Three charges in a plane, odd under reflection: a lower bound from the local energy, built term by term

Particles 1 and 2 move in the xy plane with masses 1 and 10 and charges −1 and −1, around a fixed particle 3 of charge 1.5. The distances of 1 and 2 from 3 are a and b, and from each other u. Throughout, ∇² stands for Σ∇ᵢ²/mᵢ and ∇f·∇g for Σ∇ᵢf·∇ᵢg/mᵢ, summed over the moving particles. E is the lowest level with orbital angular momentum 0 whose spatial wave function is odd under y → −y. In units with ħ = 1, in which the Coulomb energy of unit charges at unit distance is 1,
  H = −∇²/2 + V, with V = −3/(2a) − 3/(2b) + 1/u.
A large variational calculation gives E ≈ −5.05594 (computed), and the continuum for this symmetry starts at −5 (the symmetry rules out s orbitals). The task is to prove a lower bound without a basis set.

The configurations are |a − b| ≤ u ≤ a + b. The cosines of the triangle's angles at 1, 2 and 3 are c₁ = (a² + u² − b²)/(2au), c₂ = (b² + u² − a²)/(2bu) and c = (a² + b² − u²)/(2ab). The Cartesian coordinates x₁, y₁, x₂, y₂ are measured from 3. The lowest state is unique and has no nodes beyond those that its symmetry forces, so it is χ times a function of a, b and u, where χ = x₁y₂ − y₁x₂. As ∇²χ = 0, ∇²(χf) = χΔf, where Δf = ∇²f + 2∇χ·∇f/χ. Then
  |∇a|² = 1, |∇b|² = 1/10, |∇u|² = 11/10, ∇a·∇b = 0, ∇a·∇u = c₁, ∇b·∇u = c₂/10, Δa = 3/a, Δb = 3/(10b), Δu = 33/(10u).

The local energy of φ = χ exp(−S) is
  W = Hφ/φ = V + ΔS/2 − |∇S|²/2.
For any state ψ of this form, integration by parts gives ⟨ψ|H − W|ψ⟩ = ∫|∇ψ − ψ∇φ/φ|²/2 ≥ 0, so E ≥ inf W (Barta's inequality). Here S must be finite inside the region. It may have cusps, but no kink across a surface, which would add a delta function to W. W is concave in the coefficients of S, so optimizing them is a convex problem with one constraint for each configuration, and only a few constraints are active. Adding a multiple of f to S changes W at the rate Δf/2 − ∇S·∇f. It can raise the best bound by at most its coefficient times the sum of these rates, weighted by the active constraints' Lagrange multipliers. Limits are for ε → 0⁺. Where W diverges, the constraint is that its leading coefficient is not negative, and the rates are those of that coefficient. The rates use the printed coefficients. Multipliers and optimized values are only computed. The multipliers add up to 1, apart from those where W diverges, and negligible ones are left out. “Proved” means that W ≥ the bound, with its denominators cleared, was verified rigorously for all configurations by Bernstein subdivision. Proved bounds are rounded down, and the gaps and their percentages come from the bounds and E as printed.

Start with S = αa + βb + γu, for which
  W = 3(α − 1)/(2a) + 3(β − 10)/(20b) + (33γ + 20)/(20u) − α²/2 − β²/20 − 11γ²/20 − αγc₁ − βγc₂/10.
With γ = 0, β = 10 and α = 1, E ≥ −5.5 is proved, which leaves a gap of 0.44 to the computed E.
At the optimum, the active constraints are:
  (1) a = 1/ε + 1, b = 1, u = 1/ε (particle 1 far away, in line on the same side of 3): W → −α²/2 − αγ − β²/20 + βγ/10 − 11γ²/20 + 3β/20 − 3/2, multiplier 1
  (2) a = 1 + ε, b = ε, u = 1 (particle 2 at 3, in line on the same side of 3): εW → 3β/20 − 3/2, multiplier 5.7
  (3) a = ε, b = 1 + ε, u = 1 (particle 1 at 3, in line on the same side of 3): εW → 3α/2 − 3/2, multiplier 0.67
Constraint (1) lies on a = 1/ε + ℓ, b = ℓ, u = 1/ε for some ℓ, where
  W → 3(β − 10)/(20ℓ) − (α + γ)²/2 − (β − γ)²/20.

Each new term comes from a scan of simple ones, with constants sized from the variational wave function. Every candidate in turn is added, with all the coefficients roughly optimized, and one is picked by how much of the gap it closes, with a penalty for a long Δf. The other candidates shown are sampled afterwards, favouring those that gain, but leaving out any that beat it or nearly tie. Pairs of the candidates shown are tried too, though some may be skipped. A pair is kept only if it looks clearly better than those tried that include the term picked and have no tiny coefficient. The search also tries dropping a term that it added earlier, or changing any constant in it. These tries are reported only when they are adopted.

Round 1. About 180 candidates are tried for a term δf, including these:
  f = a²/(2 + b + u), Δf = 8/(2 + b + u) − 3a²/(10b(2 + b + u)²) − 33a²/(10u(2 + b + u)²) − 4ac₁/(2 + b + u)² + 2a²(6 + c₂)/(5(2 + b + u)³).
  f = ab/(a + b), Δf = 3a/(10b(a + b)) + 3b/(a(a + b)) − a/(2(a + b)²) − 5b/(a + b)² + 11ab/(5(a + b)³).
  f = a²/(b + u), Δf = 8/(b + u) − 3a²/(10b(b + u)²) − 33a²/(10u(b + u)²) − 4ac₁/(b + u)² + 2a²(6 + c₂)/(5(b + u)³).
  f = ln(0.5 − a + b + u), Δf = −3/(a(0.5 − a + b + u)) + 3/(10b(0.5 − a + b + u)) + 33/(10u(0.5 − a + b + u)) − (11 − 10c₁ + c₂)/(5(0.5 − a + b + u)²).
One more from the sample is left out, because its weighted sum of rates is unreliable.
With all the coefficients optimized again:
  f | rates at (1), (2), (3) | weighted sum | best δ | bound
  a²/(2 + b + u) | −1.2, −0.017, 0 | −1.3 | no gain (meaning under about 1% of what is left to gain)
  ab/(a + b) | −0.85, 0.15, 1.5 | 1.0 | 0.71 | −5.19
  a²/(b + u) | −1.2, −0.15, 0 | −2.1 | −0.29 | −5.24
  ln(0.5 − a + b + u) | 0.3, 0.3, −0.6 | 1.6 | no gain
Keep ab/(a + b), so that S = αa + βb + γu + δab/(a + b).
With δ = 0.7, γ = 0, β = 9.3 and α = 0.612, E ≥ −5.188 is proved, which leaves a gap of 0.13.
At the optimum, the active constraints are:
  (1) a = 1/ε² + 1/ε, b = 1/ε, u = 1/ε² (both far away, in line on the same side of 3): W → −α²/2 − αγ − β²/20 + βγ/10 − βδ/10 − 11γ²/20 + γδ/10 − δ²/20, multiplier 0.61
  (2) a = 1/ε², b = 1/ε, u = 1/ε² + 1/ε (both far away, in line on opposite sides of 3): W → −α²/2 − αγ − β²/20 − βγ/10 − βδ/10 − 11γ²/20 − γδ/10 − δ²/20, multiplier 0.39
  (3) a = 1 + ε, b = ε, u = 1 (particle 2 at 3, in line on the same side of 3): εW → 3β/20 + 3δ/20 − 3/2, multiplier 6.1
  (4) a = ε, b = 0.77ε, u = 1.77ε (both at 3, in line on opposite sides of 3): the coefficient of 1/ε in W, multiplier 0.42

Round 2. About 170 candidates are tried for a term ηf, including these:
  f = ln(2 + a + b), Δf = 3/(a(2 + a + b)) + 3/(10b(2 + a + b)) − 11/(10(2 + a + b)²).
  f = ln(50 + a² + b²), Δf = 44/(5(50 + a² + b²)) − 4a²/(50 + a² + b²)² − 2b²/(5(50 + a² + b²)²).
  f = a²/(5 + a), Δf = 8/(5 + a) − 7a/(5 + a)² + 2a²/(5 + a)³.
  f = ln(20 + a² + b²), Δf = 44/(5(20 + a² + b²)) − 4a²/(20 + a² + b²)² − 2b²/(5(20 + a² + b²)²).
With all the coefficients optimized again:
  f | rates at (1), (2), (3), (4) | weighted sum | best η | bound
  ln(2 + a + b) | 0, 0, 0.05, 0.85 | 0.66 | 0.45 | −5.088
  ln(50 + a² + b²) | 0, 0, 0, 0 | 0 | no gain
  a²/(5 + a) | −0.61, −0.61, 0, 0 | −0.61 | −0.33 | −5.082
  ln(20 + a² + b²) | 0, 0, 0, 0 | 0 | no gain
Keep a²/(5 + a), so that S = αa + βb + γu + δab/(a + b) + ηa²/(5 + a).
With η = −0.33, δ = 0.5, γ = −0.01, β = 9.525 and α = 0.647, E ≥ −5.083 is proved, which leaves a gap of 0.027.
At the optimum, the active constraints are:
  (1) a = 2.83, b = 0.13, u = 2.96 (in line on opposite sides of 3): multiplier 0.49
  (2) a = 4.39, b = 0.11, u = 4.28 (in line on the same side of 3): multiplier 0.31
  (3) a = 1/ε² + 1/ε, b = 1/ε, u = 1/ε² (both far away, in line on the same side of 3): W → −α²/2 − αγ − αη − β²/20 + βγ/10 − βδ/10 − 11γ²/20 + γδ/10 − γη − δ²/20 − η²/2, multiplier 0.17
  (4) a = 1.4, b = 1/ε + 1.4, u = 1/ε (particle 2 far away, in line on the same side of 3): multiplier 0.02
  (5) a = 0.4, b = 0.8, u = 1.2 (in line on opposite sides of 3): multiplier 0.01
Constraint (4) lies on a = ℓ, b = 1/ε + ℓ, u = 1/ε for some ℓ, where
  W → 3(α + δ − 1)/(2ℓ) − (β + γ)²/20 + 4η/(5 + ℓ) − 7ηℓ/(2(5 + ℓ)²) + ηℓ²/(5 + ℓ)³ − (α − γ + δ + 2ηℓ/(5 + ℓ) − ηℓ²/(5 + ℓ)²)²/2.

Round 3. About 170 candidates are tried for a term ζf, including these:
  f = u², Δf = 44/5. It makes ε²W → −11ζ²/5 at a = 1, b = 1/ε + 1, u = 1/ε, so ζ = 0.
  f = (b − u)/(5 + b + u), Δf = 3/(10b(5 + b + u)) − 33/(10u(5 + b + u)) − 3(b − u)/(10b(5 + b + u)²) − 33(b − u)/(10u(5 + b + u)²) + 2/(5 + b + u)² + 2(6 + c₂)(b − u)/(5(5 + b + u)³).
  f = ln(0.03 + (u − a)²), Δf = −6(u − a)/(a(0.03 + (u − a)²)) + 33(u − a)/(5u(0.03 + (u − a)²)) + (21 − 20c₁)/(5(0.03 + (u − a)²)) + 2(20c₁ − 21)(u − a)²/(5(0.03 + (u − a)²)²).
  f = 1/(10 + a + b + u), Δf = −3/(a(10 + a + b + u)²) − 3/(10b(10 + a + b + u)²) − 33/(10u(10 + a + b + u)²) + 2(11 + 10c₁ + c₂)/(5(10 + a + b + u)³).
With all the coefficients optimized again:
  f | rates at (1), (2), (3), (4), (5) | weighted sum | best ζ | bound
  (b − u)/(5 + b + u) | 0.10, 0.0037, 0, 0, −0.044 | 0.050 | 0.23 | −5.0778
  ln(0.03 + (u − a)²) | −4.8, −4.5, 0, 0, −8.1 | −3.8 | −0.00026 | −5.0807
  1/(10 + a + b + u) | 0.0036, −0.0031, 0, 0, −0.0092 | 0.00071 | 2.8 | −5.0805
Keep (b − u)/(5 + b + u), so that S = αa + βb + γu + δab/(a + b) + ηa²/(5 + a) + ζ(b − u)/(5 + b + u).
With ζ = 0.2, η = −0.33, δ = 0.5, γ = 0.003, β = 9.507 and α = 0.66, E ≥ −5.079 is proved, which leaves a gap of 0.023.
At the optimum, the active constraints are:
  (1) a = 4.38, b = 0.14, u = 4.24 (in line on the same side of 3): multiplier 0.5
  (2) a = 4.02, b = 0.17, u = 4.19 (in line on opposite sides of 3): multiplier 0.49
  (3) a = 0.26, b = 0.39, u = 0.65 (in line on opposite sides of 3): multiplier 0.01
  (4) a = 1/ε + ε, b = ε, u = 1/ε (particle 2 at 3, particle 1 far away, in line on the same side of 3): εW → 3β/20 + 3δ/20 − 3/2, multiplier 0.23

Round 4. Try other constants in the term a²/(5 + a), written as a²/(k + a):
  k = 2: −5.0741
  k = 10: −5.0827
  k = 30: −5.0888
Keep k = 2, so that S = αa + βb + γu + δab/(a + b) + ηa²/(2 + a) + ζ(b − u)/(5 + b + u).
With ζ = 0.2, η = −0.4, δ = 0.49, γ = 0.003, β = 9.51 and α = 0.77, E ≥ −5.0749 is proved, which leaves a gap of 0.019.
At the optimum, the active constraints are:
  (1) a = 4.29, b = 0.14, u = 4.15 (in line on the same side of 3): multiplier 0.49
  (2) a = 2.4, b = 0.16, u = 2.56 (in line on opposite sides of 3): multiplier 0.3
  (3) a = 40.4, b = 0.24, u = 40.64 (in line on opposite sides of 3): multiplier 0.19
  (4) a = 0.7, b = 1.2, u = 1.9 (in line on opposite sides of 3): multiplier 0.02
  (5) a = 1/ε + ε, b = ε, u = 1/ε (particle 2 at 3, particle 1 far away, in line on the same side of 3): εW → 3β/20 + 3δ/20 − 3/2, multiplier 0.32

Round 5. About 170 candidates are tried for a term κf, including these:
  f = ln(30 + a + b + u), Δf = 3/(a(30 + a + b + u)) + 3/(10b(30 + a + b + u)) + 33/(10u(30 + a + b + u)) − (11 + 10c₁ + c₂)/(5(30 + a + b + u)²).
  f = b²/(5 + a + b + u), Δf = 4/(5(5 + a + b + u)) − 3b²/(a(5 + a + b + u)²) − 33b²/(10u(5 + a + b + u)²) − b(7 + 4c₂)/(10(5 + a + b + u)²) + 2b²(11 + 10c₁ + c₂)/(5(5 + a + b + u)³).
  f = (u − a)/(0.5 + b), Δf = −3/(a(0.5 + b)) + 33/(10u(0.5 + b)) − 3(u − a)/(10b(0.5 + b)²) − c₂/(5(0.5 + b)²) + (u − a)/(5(0.5 + b)³).
  f = a²/(b + u).
With all the coefficients optimized again:
  f | rates at (1), (2), (3), (4), (5) | weighted sum | best κ | bound
  ln(30 + a + b + u) | 0.025, −0.021, −0.019, −0.011, 0 | 0.0021 | no gain
  b²/(5 + a + b + u) | 0.0087, 0.0077, −0.00093, −0.21, 0 | 0.0022 | no gain
  (u − a)/(0.5 + b) | 1.85, −1.63, −1.31, −0.978, 0 | 0.15 | 0.0035 | −5.0738
  a²/(b + u) | −1.17, 1.11, 1.01, 0.908, −0.15 | −0.078 | −0.060 | −5.0715
Keep a²/(b + u), so that S = αa + βb + γu + δab/(a + b) + ηa²/(2 + a) + ζ(b − u)/(5 + b + u) + κa²/(b + u).
With κ = −0.06, ζ = 0.2, η = −0.27, δ = 0.42, γ = −0.058, β = 9.52 and α = 0.76, E ≥ −5.0721 is proved, which leaves a gap of 0.016.
At the optimum, the active constraints are:
  (1) a = 4.09, b = 0.14, u = 4.05 (72° apart as seen from 3): multiplier 0.766
  (2) a = 141, b = 0.22, u = 141.22 (in line on opposite sides of 3): multiplier 0.15
  (3) a = 1.44, b = 0.11, u = 1.55 (in line on opposite sides of 3): multiplier 0.06
  (4) a = 1.1, b = 1/ε + 1.1, u = 1/ε (particle 2 far away, in line on the same side of 3): multiplier 0.02
  (5) a = 0.36, b = 0.34, u = 0.7 (in line on opposite sides of 3): multiplier 0.004
  (6) a = 1/ε + ε, b = ε, u = 1/ε (particle 2 at 3, particle 1 far away, in line on the same side of 3): εW → 3β/20 + 3δ/20 − 3κ/20 − 3/2, multiplier 0.16

Round 6. About 170 candidates are tried for a term νf, including these:
  f = b²/(a + u), Δf = 4/(5(a + u)) − 3b²/(a(a + u)²) − 33b²/(10u(a + u)²) − 2bc₂/(5(a + u)²) + b²(21 + 20c₁)/(5(a + u)³).
  f = au/(30 + a + b + u).
  f = ln(100 + a² + b² + u²), Δf = 2(4400 + 25a² + 52b² + 22u²)/(5(100 + a² + b² + u²)²).
  f = ln(50 + u²), Δf = 44/(5(50 + u²)) − 22u²/(5(50 + u²)²).
With all the coefficients optimized again:
  f | rates at (1), (2), (3), (4), (5), (6) | weighted sum | best ν | bound
  b²/(a + u) | 0.015, −0.00014, 0.060, −2.3, −0.34, 0 | −0.032 | −0.20 | −5.0684
  au/(30 + a + b + u) | 0.041, −0.36, 0.035, 0.14, 0.12, −0.038 | −0.023 | −0.033 | −5.0711
  ln(100 + a² + b² + u²) | 0.025, −0.012, 0.026, 0, 0.053, 0 | 0.019 | 0.19 | −5.0705
  ln(50 + u²) | 0.044, −0.019, −0.0029, 0, 0.042, 0 | 0.031 | 0.11 | −5.0706
Keep b²/(a + u), so that S = αa + βb + γu + δab/(a + b) + ηa²/(2 + a) + ζ(b − u)/(5 + b + u) + κa²/(b + u) + νb²/(a + u).
With ν = −0.2, κ = −0.2, ζ = 0.1, η = −0.23, δ = −0.09, γ = −0.198, β = 9.89 and α = 0.99, E ≥ −5.0687 is proved, which leaves a gap of 0.013.
The search went further, but those steps are left out, as each gained little or was not proved.

In all, S = 0.99a + 9.89b − 0.198u − 0.09ab/(a + b) − 0.23a²/(2 + a) + 0.1(b − u)/(5 + b + u) − 0.2a²/(b + u) − 0.2b²/(a + u)
gives E ≥ −5.0687. The gap is 2.9% of the first one, and 23% of the binding energy. Optimized, all the terms give −5.0684, and leaving out one that was added earlier would give:
  without ab/(a + b): −5.0687
  without a²/(2 + a): −5.132
  without (b − u)/(5 + b + u): −5.0756
  without a²/(b + u): −5.0741